An electron in a layer with image forces, an electric field and a magnetic field: hypervirial bounds

In effective atomic units, H = −½ d²/dz² − 0.25/z + 0.1z + 0.03125z² acts in the 1D continuum region 0 < z < 6, with ψ = 0 on both walls. The 1/z term is the attraction to an image charge. The electric force is 0.1, towards the left wall. A magnetic field B = 0.25 lies in the plane of the walls, and the momentum along them centres its parabola at z = 0. Use moments of the density to locate E, the second level, and its force on the wall at z = R = 6, meaning −∂E/∂R at fixed potential.

Bounds, including intermediate ones, are rounded outwards (lower ones down, upper ones up). Gaps come from the printed numbers.

With z = 6x and e = 72E, u = ψ obeys −u″ + Qu = eu, where Q = −3/x + (216/5)x + 81x². Let ∫u² dx = 1 and w = u′(1)². For g(0) = 0, the commutator with g∂ + ∂g gives ⟨Dg⟩ = g(1)w, where Dg = ½g‴ + 2(e − Q)g′ − Q′g. So
  g = x: w = 2e + 3⟨1/x⟩ − (648/5)⟨x⟩ − 324⟨x²⟩
  g = x²: w = 4e⟨x⟩ + 9 − 216⟨x²⟩ − 486⟨x³⟩
  g = x³: w = 6e⟨x²⟩ + 3 + 15⟨x⟩ − (1512/5)⟨x³⟩ − 648⟨x⁴⟩
  g = x⁴: w = 8e⟨x³⟩ + 12⟨x⟩ + 21⟨x²⟩ − (1944/5)⟨x⁴⟩ − 810⟨x⁵⟩
  g = x⁵: w = 10e⟨x⁴⟩ + 30⟨x²⟩ + 27⟨x³⟩ − (2376/5)⟨x⁵⟩ − 972⟨x⁶⟩
  g = x⁶: w = 12e⟨x⁵⟩ + 60⟨x³⟩ + 33⟨x⁴⟩ − (2808/5)⟨x⁶⟩ − 1134⟨x⁷⟩
  g = x⁷: w = 14e⟨x⁶⟩ + 105⟨x⁴⟩ + 39⟨x⁵⟩ − 648⟨x⁷⟩ − 1296⟨x⁸⟩
  g = x⁸: w = 16e⟨x⁷⟩ + 168⟨x⁵⟩ + 45⟨x⁶⟩ − (3672/5)⟨x⁸⟩ − 1458⟨x⁹⟩
If Dg > 0 inside and g(1) ≤ 0, the two sides have opposite signs, so no level has that e. Dg is linear in e, so checking two energies excludes all between. The windows below are placed knowing the levels, from local-energy bounds.

g = −4x² + 35x³ − 113x⁴ + 174x⁵ − 130x⁶ + 38x⁷ has g(1) = 0 and
  x·Dg = e(−16x² + 210x³ − 904x⁴ + 1740x⁵ − 1560x⁶ + 532x⁷) + 69x − 831x² + 3711x³ − 11742x⁴ + (104772/5)x⁵ + (51636/5)x⁶ − 96120x⁷ + 122796x⁸ − 49248x⁹.
At e = 44 that is 69x − 1535x² + 12951x³ − 51518x⁴ + (487572/5)x⁵ − (291564/5)x⁶ − 72712x⁷ + 122796x⁸ − 49248x⁹, which stays above 0.31x on 0 < x < 1, coming closest near x = 0.39.
At e = 48 that is 69x − 1599x² + 13791x³ − 55134x⁴ + (522372/5)x⁵ − (322764/5)x⁶ − 70584x⁷ + 122796x⁸ − 49248x⁹, which stays above 0.23x on 0 < x < 1, coming closest near x = 0.13.
This excludes 44 ≤ e ≤ 48.

g = x − 21x² − 42x³ + 1168x⁴ − 4884x⁵ + 9481x⁶ − 9803x⁷ + 5251x⁸ − 1152x⁹ has g(1) = −1 and
  x·Dg = e(2x − 84x² − 252x³ + 9344x⁴ − 48840x⁵ + 113772x⁶ − 137242x⁷ + 84016x⁸ − 20736x⁹) + 3 − 315x + (66282/5)x² − 117780x³ + (2299494/5)x⁴ − (5716722/5)x⁵ + (9373239/5)x⁶ − (3156453/5)x⁷ − 4457862x⁸ + (44241768/5)x⁹ − (33551982/5)x¹⁰ + 1866240x¹¹.
At e = 56 that is 3 − 203x + (42762/5)x² − 131892x³ + (4915814/5)x⁴ − (19391922/5)x⁵ + (41229399/5)x⁶ − (41584213/5)x⁷ + 247034x⁸ + (38435688/5)x⁹ − (33551982/5)x¹⁰ + 1866240x¹¹, which stays above 1 on 0 < x < 1, coming closest near x = 0.45.
At e = 63 that is 3 − 189x + (39822/5)x² − 133656x³ + (5242854/5)x⁴ − (21101322/5)x⁵ + (45211419/5)x⁶ − (46387683/5)x⁷ + 835146x⁸ + (37709928/5)x⁹ − (33551982/5)x¹⁰ + 1866240x¹¹, which stays above 0.13 on 0 < x < 1, coming closest near x = 0.13.
This excludes 56 ≤ e ≤ 63.

Local-energy bounds show that the second level is the only one between e = 63 and 104, with the next Δ ≈ 51.8 higher. For each degree of g, linear programs extend chains of excluded windows inwards from those two values until the steps become small, each aimed part of the way to the known level and checked exactly. On what is left, any g with g(1) = 1 puts w between the extremes of Dg.
degree | new windows | e ≥ | e ≤ | gap/Δ | w ≥ | w ≤ | seconds
4 | 0 | 63 | 104 | 0.79 | – | – | 0.05
6 | 0 | 63 | 104 | 0.79 | – | – | 0.06
8 | 0 | 63 | 104 | 0.79 | – | – | 0.08
10 | 3 | 69 | 104 | 0.68 | – | – | 0.2
12 | 4 | 75 | 104 | 0.56 | – | – | 0.2
14 | 12 | 77.4 | 80.5 | 0.060 | 11.3 | 13.7 | 0.6
16 | 11 | 77.5 | 79.3 | 0.035 | 11.4 | 12.8 | 0.7
The best of these give 1.076 ≤ E ≤ 1.102, and the force w/(2R³) = w/432 lies between 0.0263 and 0.0297.

The eigenfunction has e ≈ 77.69, ⟨1/x⟩ ≈ 3.370, ⟨x⟩ ≈ 0.4828 and ⟨x²⟩ ≈ 0.2820 (uncertified), so the first relation reads w ≈ 155.38 + 10.11 − 62.57 − 91.37 ≈ 11.6.